Bounds on the pair-binding energy of a 10-site piece of the square lattice in the attractive Hubbard model

The sites, with one orbital each, lie on a square grid:

 1   2
 3   4   5
     6   7   8
         9  10

The 12 nearest-neighbour bonds are 1–2, 3–4–5, 6–7–8, 9–10, 1–3, 2–4, 4–6, 5–7, 7–9 and 8–10. The Hamiltonian is H = −Σ tᵢⱼhᵢⱼ + U Σ nᵢ↑nᵢ↓, where hᵢⱼ = Σσ (c†ᵢσ cⱼσ + h.c.) hops along a bond. The hopping tᵢⱼ is −0.3 on the diagonals 1–4, 2–3, 2–5, 3–6, 4–7, 5–6, 5–8, 6–9, 7–10 and 8–9, and 1 on the other bonds, with U = −4.

E(N) is the lowest energy of this finite lattice model with N electrons and any spin. We bound Δ = E(10) + E(8) − 2E(9).

Bounds are rounded outwards (lower ones down, upper ones up). Differences and percentages come from the printed numbers.

The one-electron levels are −2.025, −1.785, −1.226, −0.724, −0.445, −0.300, 0.124, 0.936, 2.230 and 3.214, so nine free electrons leave an open shell, with one in the orbital at −0.445. Site by site, the frontier orbital is (0.51, 0.04, 0.04, −0.48, 0, 0, 0.48, −0.04, −0.04, −0.51) at −0.445.

energy | N = 8 | N = 9 | N = 10 | second difference
free electrons | −11.520 | −11.965 | −12.410 | 0.000
least interaction energy | −16 | −16 | −20 | −4
best determinant found (upper bounds) | −20.960 | −22.052 | −24.945 | −1.801
Lanczos vector (upper bounds) | −21.611 | −22.964 | −26.097 | −1.780

The Lanczos vectors have spins 0, 1/2 and 0. To prove Δ < 0, a lower bound on E(9) must exceed the mean of its neighbours' upper bounds, −23.854. For each N we minimize ⟨H⟩ over moments for which ⟨A†B⟩ is a positive semidefinite matrix and ⟨A†(Σnᵢ − N)⟩ = 0, averaging over the four permutations of the sites that preserve H, and verify the dual solution in interval arithmetic. For N = 9 every multiplet has a member with total Sᶻ = ½, so that is fixed too. Rung 0 draws A and B from 1, cᵢσ, nᵢ, nᵢ↑nᵢ↓, cᵢ↑cᵢ↓ and the spins Sᵢ, and each later rung adds a family, all together with adjoints, spin-rotated images and i ↔ j.

rung | added | most moments | seconds | E(8) ≥ | E(9) ≥ | E(10) ≥ | Δ ≥ | Δ ≤
0 | – | 202 | 0.1 | −27.520 | −27.966 | −32.411 | −14.003 | 8.224
1 | nᵢ↓cᵢ↑ on the 10 sites | 286 | 0.2 | −22.577 | −24.411 | −27.305 | −3.954 | 1.114
2 | c†ⱼ↓cᵢ↑cᵢ↓ on the 12 nearest-neighbour bonds | 612 | 0.5 | −22.465 | −24.249 | −27.184 | −3.721 | 0.790
3 | nᵢcⱼ↑ on the 12 nearest-neighbour bonds | 1128 | 1.5 | −21.962 | −23.730 | −26.609 | −2.643 | −0.248
4 | c†ᵢσ cⱼσ′ and cᵢσ cⱼσ′ on the 12 nearest-neighbour bonds | 1566 | 3.1 | −21.949 | −23.726 | −26.600 | −2.621 | −0.256
5 | c†ₖ↓cᵢ↑cᵢ↓ on the 14 pairs i, k two bonds apart | 2372 | 8.4 | −21.840 | −23.555 | −26.432 | −2.344 | −0.598
6 | nᵢcₖ↑ on the 14 pairs i, k two bonds apart | 3204 | 18 | −21.759 | −23.384 | −26.330 | −2.161 | −0.940
7 | Sᶻᵢcⱼ↑ + S⁻ᵢcⱼ↓ on the 12 nearest-neighbour bonds | 4314 | 42 | −21.741 | −23.354 | −26.311 | −2.124 | −1.000

Rung 3 is the first to prove Δ < 0, so no chemical potential makes N = 9 the ground state. Moving one electron between two separate copies that hold 9 each lowers their total energy by 1.000 to 2.124. The last brackets on the three energies are 0.130, 0.390 and 0.214 wide, which makes that on Δ 1.124 wide, or 63% of the trial states' |Δ|.

Rung 5 gives these bounds when it is told less about the sector. With only the mean number fixed, it admits an equal mixture of 8 and 10 electrons, so no list of operators could prove Δ < 0.

rung 5 with | E(8) ≥ | E(9) ≥ | E(10) ≥ | Δ ≥ | Δ ≤
no condition on Sᶻ | −21.840 | −24.179 | −26.432 | −2.344 | 0.650
only ⟨Σnᵢ⟩ = N | −21.840 | −24.179 | −26.432 | −2.344 | 0.650

These are some of the last rung's uncertified moments, with the symmetry-averaged trial states' in brackets.

moment | N = 8 | N = 9 | N = 10
⟨n₁⟩ | 1.101 (1.277) | 0.996 (1.402) | 1.112 (1.193)
⟨n₂⟩ | 0.556 (0.459) | 0.758 (0.511) | 0.876 (0.807)
⟨n₄⟩ | 1.292 (1.438) | 1.177 (1.482) | 1.259 (1.332)
⟨n₅⟩ | 0.495 (0.367) | 0.810 (0.594) | 0.877 (0.860)
Σ⟨nᵢ↑nᵢ↓⟩ | 3.183 (3.193) | 3.369 (3.303) | 4.083 (4.077)

Around other electron numbers, rung 5 gives:

N | E(N) ≥ | E(N) ≤ | Δ ≥ | trial Δ | Δ ≤
5 | −13.538 | −13.306 | – | – | –
6 | −16.892 | −16.696 | 1.118 | 1.853 | 2.245
7 | −18.736 | −18.233 | −2.266 | −1.841 | −0.835
8 | −21.840 | −21.611 | 0.931 | 2.025 | 2.483
9 | −23.555 | −22.964 | −2.344 | −1.780 | −0.598
10 | −26.432 | −26.097 | 0.603 | 1.883 | 2.553
11 | −28.036 | −27.347 | −2.494 | −1.799 | −0.421
12 | −30.756 | −30.396 | 0.605 | 1.878 | 2.598
13 | −32.151 | −31.567 | – | – | –